Ground-state bootstrap of a ring of quartic oscillators with one diagonal

On the whole of ℝ⁴, with ħ = 1, H = ½(p_x² + p_y² + p_z² + p_w²) + V and
  V = (x² + y² + z² + w²) + (x⁴ + y⁴ + z⁴ + w⁴) + [(x − w)² + (x − y)² + (x − z)² + (y − z)² + (z − w)²] + 0.1(x + y + z + w).
Bound the ground energy E₀ on both sides.

Bounds, including derived ones, are rounded outwards (lower ones down, upper ones up). Widths and growth factors come from the printed numbers, and keep two significant digits.

Expanded, V = x⁴ + y⁴ + z⁴ + w⁴ + 4x² − 2xy − 2xz − 2xw + 3y² − 2yz + 4z² − 2zw + 3w² + 0.1x + 0.1y + 0.1z + 0.1w. The ground state is invariant under (y, w) → (w, y) and (x, z) → (z, x). The partial derivatives of V are
  V_x = 4x³ + 8x − 2y − 2z − 2w + 0.1
  V_y = 4y³ − 2x + 6y − 2z + 0.1
  V_z = 4z³ − 2x − 2y + 8z − 2w + 0.1
  V_w = 4w³ − 2x − 2z + 6w + 0.1
Stationarity, ⟨[H, O]⟩ = 0, gives
  O = xp_x: ⟨p_x²⟩ = 4⟨x⁴⟩ + 8⟨x²⟩ − 2⟨xy⟩ − 2⟨xz⟩ − 2⟨xw⟩ + 0.1⟨x⟩
  O = yp_y: ⟨p_y²⟩ = 4⟨y⁴⟩ − 2⟨xy⟩ + 6⟨y²⟩ − 2⟨yz⟩ + 0.1⟨y⟩
  O = p_x: 4⟨x³⟩ + 8⟨x⟩ − 2⟨y⟩ − 2⟨z⟩ − 2⟨w⟩ + 0.1 = 0
  O = p_y: 4⟨y³⟩ − 2⟨x⟩ + 6⟨y⟩ − 2⟨z⟩ + 0.1 = 0
  O = xp_y − yp_x: −4⟨x³y⟩ + 4⟨xy³⟩ − 2⟨x²⟩ − 2⟨xy⟩ − 2⟨xz⟩ + 2⟨y²⟩ + 2⟨yz⟩ + 2⟨yw⟩ + 0.1⟨x⟩ − 0.1⟨y⟩ = 0
  O = xp_w − wp_x: −4⟨x³w⟩ + 4⟨xw³⟩ − 2⟨x²⟩ − 2⟨xz⟩ − 2⟨xw⟩ + 2⟨yw⟩ + 2⟨zw⟩ + 2⟨w²⟩ + 0.1⟨x⟩ − 0.1⟨w⟩ = 0
So E₀ = ⟨ε⟩, with ε = 3x⁴ + 3y⁴ + 3z⁴ + 3w⁴ + 8x² − 4xy − 4xz − 4xw + 6y² − 4yz + 8z² − 4zw + 6w² + 0.15x + 0.15y + 0.15z + 0.15w.

Every state has ⟨O†O⟩ ≥ 0, and the ground state also has ⟨O†[H, O]⟩ ≥ 0, as O cannot lower its energy. For O = ∂_x + W, with a polynomial W, these are ⟨P⟩ ≥ 0 and ⟨N⟩ ≥ 0, where
  P = xV_x + W² − W_x, N = ½V_xx − 2WV_x + 0.5|∇W|², and likewise in the other variables.

From above:
  O = ∂_x + 3.32x + 0.069y + 0.008z + 0.069w: N₁ = −26.56x⁴ − 0.552x³y − 0.064x³z − 0.552x³w − 47.12x² + 12.176xy + 13.152xz + 12.176xw + 0.276y² + 0.308yz + 0.552yw + 0.032z² + 0.308zw + 0.276w² − 0.664x − 0.0138y − 0.0016z − 0.0138w + 9.515993
  O = ∂_y + 0.069x + 3.05y + 0.069z + 0.093w: N₂ = −0.552xy³ − 24.4y⁴ − 0.552y³z − 0.744y³w + 0.276x² + 11.372xy + 0.552xz + 0.372xw − 30.6y² + 11.372yz − 1.116yw + 0.276z² + 0.372zw − 0.0138x − 0.61y − 0.0138z − 0.0186w + 7.6603355
  O = ∂_z + 0.008x + 0.069y + 3.32z + 0.069w: N₃ = −0.064xz³ − 0.552yz³ − 26.56z⁴ − 0.552z³w + 0.032x² + 0.308xy + 13.152xz + 0.308xw + 0.276y² + 12.176yz + 0.552yw − 47.12z² + 12.176zw + 0.276w² − 0.0016x − 0.0138y − 0.664z − 0.0138w + 9.515993
  O = ∂_w + 0.069x + 0.093y + 0.069z + 3.05w: N₄ = −0.552xw³ − 0.744yw³ − 0.552zw³ − 24.4w⁴ + 0.276x² + 0.372xy + 0.552xz + 11.372xw + 0.372yz − 1.116yw + 0.276z² + 11.372zw − 30.6w² − 0.0138x − 0.0186y − 0.0138z − 0.61w + 7.6603355
  −ε − 0.16N₁ − 0.18N₂ − 0.16N₃ − 0.18N₄ + 0.01V_x + 0.01V_y + 0.01V_z + 0.01V_w = 1.2496x⁴ + 0.08832x³y + 0.01024x³z + 0.08832x³w + 0.09936xy³ + 0.01024xz³ + 0.09936xw³ + 1.392y⁴ + 0.09936y³z + 0.13392y³w + 0.08832yz³ + 0.13392yw³ + 1.2496z⁴ + 0.08832z³w + 0.09936zw³ + 1.392w⁴ + 0.04x³ + 0.04y³ + 0.04z³ + 0.04w³ − 0.56528x² − 0.11136xy − 0.40736xz − 0.11136xw − 0.58032y² − 0.11136yz + 0.22512yw − 0.56528z² − 0.11136zw − 0.58032w² − 0.018536x − 0.012436y − 0.018536z − 0.012436w − 5.79883854
This is −6.25 plus a sum of squares, whose exact Gram matrix has size 15.
Hence E₀ ≤ 6.25.

Give weight 1 to x, y, z and w and weight 2 to each momentum. Both conditions, for all O up to a total weight, and stationarity, for products of two such O, form a semidefinite program in the moments. Its least and greatest ⟨H⟩ bound E₀, and its duals are checked exactly. The width between the bounds is relative to the zero-point energy, E₀ − min V ≈ 5.54.

constraints | free moments | lower | upper | width | seconds
⟨V⟩ with position moments only | 29 | −0.0100 | none | — | 0.05
weight 2, without ⟨O†[H, O]⟩ ≥ 0 | 26 | 5.26 | none | — | 0.09
weight 2 (19 operators) | 40 | 5.26 | 5.93 | 0.12 | 0.1
weight 3 (55 operators) | 140 | 5.53432 | 5.546 | 0.0021 | 2
weight 4 (140 operators) | 332 | 5.5348246 | 5.534859 | 6.2×10⁻⁶ | 43

Trial states give E₀ ≤ 5.65 (Hartree product) and E₀ ≤ 5.5348257 (15 oscillator states a variable). The bootstrap's upper bound passes the first at weight 3.

With constraints left out at weight 3, each bound's distance from the opposite end of the best interval, [5.5348246, 5.5348257], grows by the factor in brackets:

restriction | lower | upper
momenta appear in no product | 5.5319 (×5.8) | 5.80 (×24)
no O above weight 2 mixes variables | 5.5329 (×3.8) | 5.550 (×1.4)
no O above weight 2 mixes three variables | 5.53431 (×1.0) | 5.546 (×1.0)
⟨O†[H, O]⟩ ≥ 0 only to weight 2, stationarity kept | 5.26 (×540) | 5.93 (×35)
no O of weight 3 acts on x or z | 5.41 (×250) | 5.70 (×15)

The same constraints bound other means. The further columns are uncertified.

mean of | certified at weight 3 | a loose optimum at weight 2, without ⟨O†[H, O]⟩ ≥ 0 | Hartree product state
x | [−0.0260, −0.0241] | −0.023 | −0.026
y | [−0.0258, −0.0237] | −0.023 | −0.025
x² | [0.1705, 0.1718] | 0.19 | 0.16
y² | [0.1846, 0.1863] | 0.21 | 0.18
xy | [0.02616, 0.02707] | 0.037 | 0.00065
yw | [0.0099, 0.0111] | 0.017 | 0.00064
x⁴ | [0.0850, 0.0875] | 0.036 | 0.075
p_x² | [1.5495, 1.5536] | 1.44 | 1.57

O = y − w + 0.01y² − 0.01w² − 0.03xy² + 0.03xw² − 0.03y²z + 0.03zw² has zero mean, ⟨O[H, O]⟩ ≤ 0.9933 and ⟨O²⟩ ≥ 0.3463, so E₁ − E₀ ≤ 2.869 (diagonalization gives 2.008). The variance of x is at least 0.169, so the dipole sum rule makes its polarizability at least 4 × 0.169² ≥ 0.114. The harmonic approximation min V + ½Σω, with min V ≈ −0.0100 and ω ≈ 1.42, 2.46, 3.17, 3.17, gives 5.1, which is provably too low.